Density-matrix bounds for triplet H₂BP as the B–P bond stretches, (6e, 6o)

The model geometry, chosen for the triplet, is planar C2v, with these bond lengths in Å: B–P 1.89; each B–H 1.21. Angle: H1–B–H2 119°. From there B–P is set to r = 1.6, 1.89, 2.3, 2.7, 3.2, 3.8 and 4.7 Å, the pieces moving rigidly. At each point H is the Coulomb Hamiltonian of 6 electrons in the 6 natural orbitals of a ³A₂ CASSCF/cc-pVDZ solution, with 8 inner orbitals (5 a₁, 1 b₁, 2 b₂) kept full. This finite model is defined by its integrals in double precision, and its lower bounds say nothing about the continuum.

Orbitals at 1.89 Å (C2v labels; main atomic weights; outer means beyond the valence shells):
1 (a₁): σ(B–P); P 3s 58%, B 2p 22%
2 (a₁): on P; P 3p 57%, P 3s 26%
3 (b₁): π(B–P); P 3p 86%, B 2p 13%
4 (b₂): P 3p
5 (a₁): σ*(B–P); P 3p 30%, B 2p 19%, B 2s 14%, non-valence 30%
6 (b₁): partly outer

E(r) is H's lowest triplet eigenvalue, in millihartree (mEh) from −366.531 hartree. The correlation energy will mean its depth below Φ, the high-spin determinant of these orbitals with most weight in that state. How do the lower bounds hold up along this path, and what do they prove about its shape?

Energy bounds are rounded outwards (lower ones down, upper ones up). The gaps and percentages that follow come from the printed numbers.

⟨H⟩ is linear in the one- and two-electron density matrices (the moments), so its minimum under conditions that every state obeys is a lower bound, here certified in interval arithmetic. The minimizing moments are called the optimum. With annihilators a, occupations n = a†a and their total N, ⟨B†B⟩ ≥ 0 for any linear combination B of monomials aa (D), a†a† (Q) or a†a (G). For aaa (T1) or a†aa (T2), the three-electron terms cancel in ⟨B†B + BB†⟩ ≥ 0. With S_z = S = 1, the sum rules are ⟨X(N↑ − 4)⟩ = ⟨X(N↓ − 2)⟩ = ⟨XS₊⟩ = 0 for X = 1 or a†a.

Full CI gives the trial state Ψ (³A₂), which is numerically exact, so the gaps below are the lower bounds' own slack.
r | natural occupations | weight of Φ | correlation energy | E ≤
1.6 Å | 1.99 1.97 1.00 1.00 0.02 0.02 | 0.97 | 32.4 | 21.595
1.89 Å | 1.99 1.97 1.00 1.00 0.03 0.02 | 0.97 | 33.5 | −33.931
2.3 Å | 1.99 1.94 1.00 1.00 0.06 0.02 | 0.96 | 36.7 | −12.575
2.7 Å | 1.99 1.84 1.00 1.00 0.16 0.01 | 0.89 | 49.5 | 21.423
3.2 Å | 1.99 1.57 1.00 1.00 0.43 0.01 | 0.71 | 81.5 | 47.186
3.8 Å | 1.99 1.27 1.00 1.00 0.73 0.01 | 0.50 | 129 | 56.758
4.7 Å | 1.99 1.09 1.00 1.00 0.91 0.01 | 0.37 | 180 | 58.990
At 3.8 Å and 4.7 Å, Φ is a poor reference. It may lie well above the Hartree–Fock determinant, which would make the relative gaps there look smaller.

Lower bounds, with each gap as a share of the correlation energy:
r | DQ | DQG | DQG+T1 | DQG+T1+T2
1.6 Å | −34.9 (174%) | 18.36 (10%) | 21.132 (1.4%) | 21.584 (0.034%)
1.89 Å | −88.9 (164%) | −37.24 (9.9%) | −34.413 (1.4%) | −33.943 (0.036%)
2.3 Å | −58.9 (126%) | −16.30 (10%) | −12.981 (1.1%) | −12.585 (0.027%)
2.7 Å | −11.6 (67%) | 17.59 (7.7%) | 20.939 (0.98%) | 21.410 (0.026%)
3.2 Å | 16.8 (37%) | 44.01 (3.9%) | 46.650 (0.66%) | 47.160 (0.032%)
3.8 Å | 14.7 (33%) | 54.39 (1.8%) | 56.356 (0.31%) | 56.736 (0.017%)
4.7 Å | 15.2 (24%) | 57.140 (1.0%) | 58.669 (0.18%) | 58.971 (0.011%)
mean seconds | 0.08 | 0.1 | 0.3 | 1.3

Next is the DQG optimum, uncertified. An eigenvalue is the least value of a condition's mean square over B with coefficients of norm 1 (– if above −10⁻⁵).
r | DQG gap | largest difference from Ψ's occupations | T1 eigenvalue | T2 eigenvalue | gap closed by T1
1.6 Å | 3.235 | 0.0054 | −0.0041 | −0.0077 | 86%
1.89 Å | 3.309 | 0.0051 | −0.0052 | −0.0088 | 85%
2.3 Å | 3.725 | 0.0056 | −0.0057 | −0.011 | 89%
2.7 Å | 3.833 | 0.0050 | −0.0071 | −0.012 | 87%
3.2 Å | 3.176 | 0.0047 | −0.0093 | −0.012 | 83%
3.8 Å | 2.368 | 0.0093 | −0.0084 | −0.011 | 83%
4.7 Å | 1.850 | 0.0057 | −0.0070 | −0.0088 | 83%

At 1.89 Å, Ψ has the leading weights |221100⟩ 0.970, |201120⟩ 0.0065, |121110⟩ 0.0058 (digits are occupations of that point's natural orbitals, in order). The DQG optimum violates T1, for example on orbitals 2 [on P], 3 [π(B–P)], 5 [σ*(B–P)] and 6 [partly outer]. Take B₁ = a₃↑a₂↓a₂↑ and B₂ = a₆↑a₅↓a₂↑ (braces are anticommutators).
rounded mean of | Ψ | DQG
{B₁†, B₁} = n₂↑n₂↓n₃↑ + (1−n₂↑)(1−n₂↓)(1−n₃↑) = 1 − n₂↑ − n₂↓ − n₃↑ + n₂↑n₂↓ + n₂↑n₃↑ + n₂↓n₃↑ | 0.9759 | 0.9739
{B₂†, B₂} = n₂↑n₅↓n₆↑ + (1−n₂↑)(1−n₅↓)(1−n₆↑) | 0.0027 | 0.0005
{B₁†, B₂} = [n₂↑ + (1−n₂↑)]a†₂↓a†₃↑a₆↑a₅↓ = a†₂↓a†₃↑a₆↑a₅↓ | −0.0449 | −0.0477
In the last column the cross term's size exceeds the Cauchy–Schwarz limit √(0.9739×0.0005) = 0.0221. For B = B₁ + 14B₂, ⟨B†B + BB†⟩ = 0.9739 + 196×0.0005 − 28×0.0477 = −0.2637, against 0.2479 in Ψ. Alone, this 2×2 block gives E ≥ −37.15, closing 2.7% of the gap.

That optimum also violates T2, for example on orbitals 1 [σ(B–P)], 2 [on P], 3 [π(B–P)], 4 [P 3p], 5 [σ*(B–P)] and 6 [partly outer]. Take B₁ = a†₄↓a₂↑a₁↓, B₂ = a†₄↓a₆↑a₃↓ and B₃ = a†₄↑a₅↑a₂↑, with {B₂†, B₃} = 0.
rounded mean of | Ψ | DQG
{B₁†, B₁} = n₁↓n₂↑(1−n₄↓) + (1−n₁↓)(1−n₂↑)n₄↓ = n₄↓ + n₁↓n₂↑ − n₁↓n₄↓ − n₂↑n₄↓ | 0.9746 | 0.9791
{B₂†, B₂} = n₃↓(1−n₄↓)n₆↑ + (1−n₃↓)n₄↓(1−n₆↑) | 0.0072 | 0.0053
{B₃†, B₃} = n₂↑(1−n₄↑)n₅↑ + (1−n₂↑)n₄↑(1−n₅↑) | 0.0102 | 0.0051
{B₁†, B₂} = [(1−n₄↓) + n₄↓]a†₁↓a†₂↑a₆↑a₃↓ = a†₁↓a†₂↑a₆↑a₃↓ | 0.0524 | 0.0632
{B₁†, B₃} = −[n₂↑ + (1−n₂↑)]a†₁↓a†₄↑a₅↑a₄↓ = −a†₁↓a†₄↑a₅↑a₄↓ | 0.0428 | 0.0568
For B = B₁ − 7B₂ − 6B₃, the last column gives ⟨B†B + BB†⟩ = 0.9791 + 49×0.0053 + 36×0.0051 − 14×0.0632 − 12×0.0568 = −0.1440, against 0.4474 in Ψ. Alone, this 3×3 block gives E ≥ −37.19, closing 1.5% of the gap.

At 2.7 Å, where the DQG gap is largest in mEh, Ψ has the leading weights |221100⟩ 0.894, |201120⟩ 0.059, |211110⟩ 0.034. The DQG optimum violates T1, for example on orbitals 1 [P 3s], 3 [P 3pπ] and 6 [outer P d]. For B = a₆↑a₃↑a₁↓, {B†, B} = n₁↓n₃↑n₆↑ + (1−n₁↓)(1−n₃↑)(1−n₆↑) = 1 − n₁↓ − n₃↑ − n₆↑ + n₁↓n₃↑ + n₁↓n₆↑ + n₃↑n₆↑ has the mean 0.002 in Ψ, but −0.002 in that optimum. Alone, this inequality gives E ≥ 17.69, closing 2.6% of the gap.

That optimum also violates T2, for example on orbitals 2 [σ(B–P)], 3 [P 3pπ], 5 [σ*(B–P)] and 6 [outer P d]. Take B₁ = a†₂↓a₆↑a₅↑ and B₂ = a†₃↓a₆↑a₃↑.
rounded mean of | Ψ | DQG
{B₁†, B₁} = (1−n₂↓)n₅↑n₆↑ + n₂↓(1−n₅↑)(1−n₆↑) = n₂↓ − n₂↓n₅↑ − n₂↓n₆↑ + n₅↑n₆↑ | 0.8949 | 0.8991
{B₂†, B₂} = n₃↑(1−n₃↓)n₆↑ + (1−n₃↑)n₃↓(1−n₆↑) | 0.0108 | 0.0087
{B₁†, B₂} = −[n₆↑ + (1−n₆↑)]a†₃↓a†₅↑a₃↑a₂↓ = −a†₃↓a†₅↑a₃↑a₂↓ | 0.0914 | 0.0976
In the last column the cross term's size exceeds the Cauchy–Schwarz limit √(0.8991×0.0087) = 0.0884. For B = B₁ − 8B₂, ⟨B†B + BB†⟩ = 0.8991 + 64×0.0087 − 16×0.0976 = −0.1057, against 0.1237 in Ψ. Alone, this 2×2 block gives E ≥ 17.64, closing 1.3% of the gap.

At 4.7 Å, Ψ has the leading weights |221100⟩ 0.375, |211110⟩ 0.323, |201120⟩ 0.290. The DQG optimum violates T2, for example on orbitals 1 [P 3s], 4 [P 3p] and 6 [outer P d]. For B = a†₄↓a₆↑a₁↓, {B†, B} = n₁↓(1−n₄↓)n₆↑ + (1−n₁↓)n₄↓(1−n₆↑) = n₄↓ − n₁↓n₄↓ + n₁↓n₆↑ − n₄↓n₆↑ has the mean 0.001 in Ψ, but −0.002 in that optimum. Alone, this inequality, the better of two tried, gives E ≥ 57.235, closing 5.1% of the gap.

One point's lower bound and another's upper bound enclose E(4.7 Å) − E(1.89 Å), which the trial energies put at 92.921.
conditions | at least | at most | width over that
DQG | 57.140 − (−33.931) = 91.071 | 58.990 − (−37.24) = 96.23 | 5.6%
DQG+T1 | 58.669 − (−33.931) = 92.6 | 58.990 − (−34.413) = 93.403 | 0.86%
DQG+T1+T2 | 58.971 − (−33.931) = 92.902 | 58.990 − (−33.943) = 92.933 | 0.033%
DQG proves that 1.89 Å is the lowest of these points in this orbital space, whereas DQ cannot rule out 1.6 Å or 2.3 Å.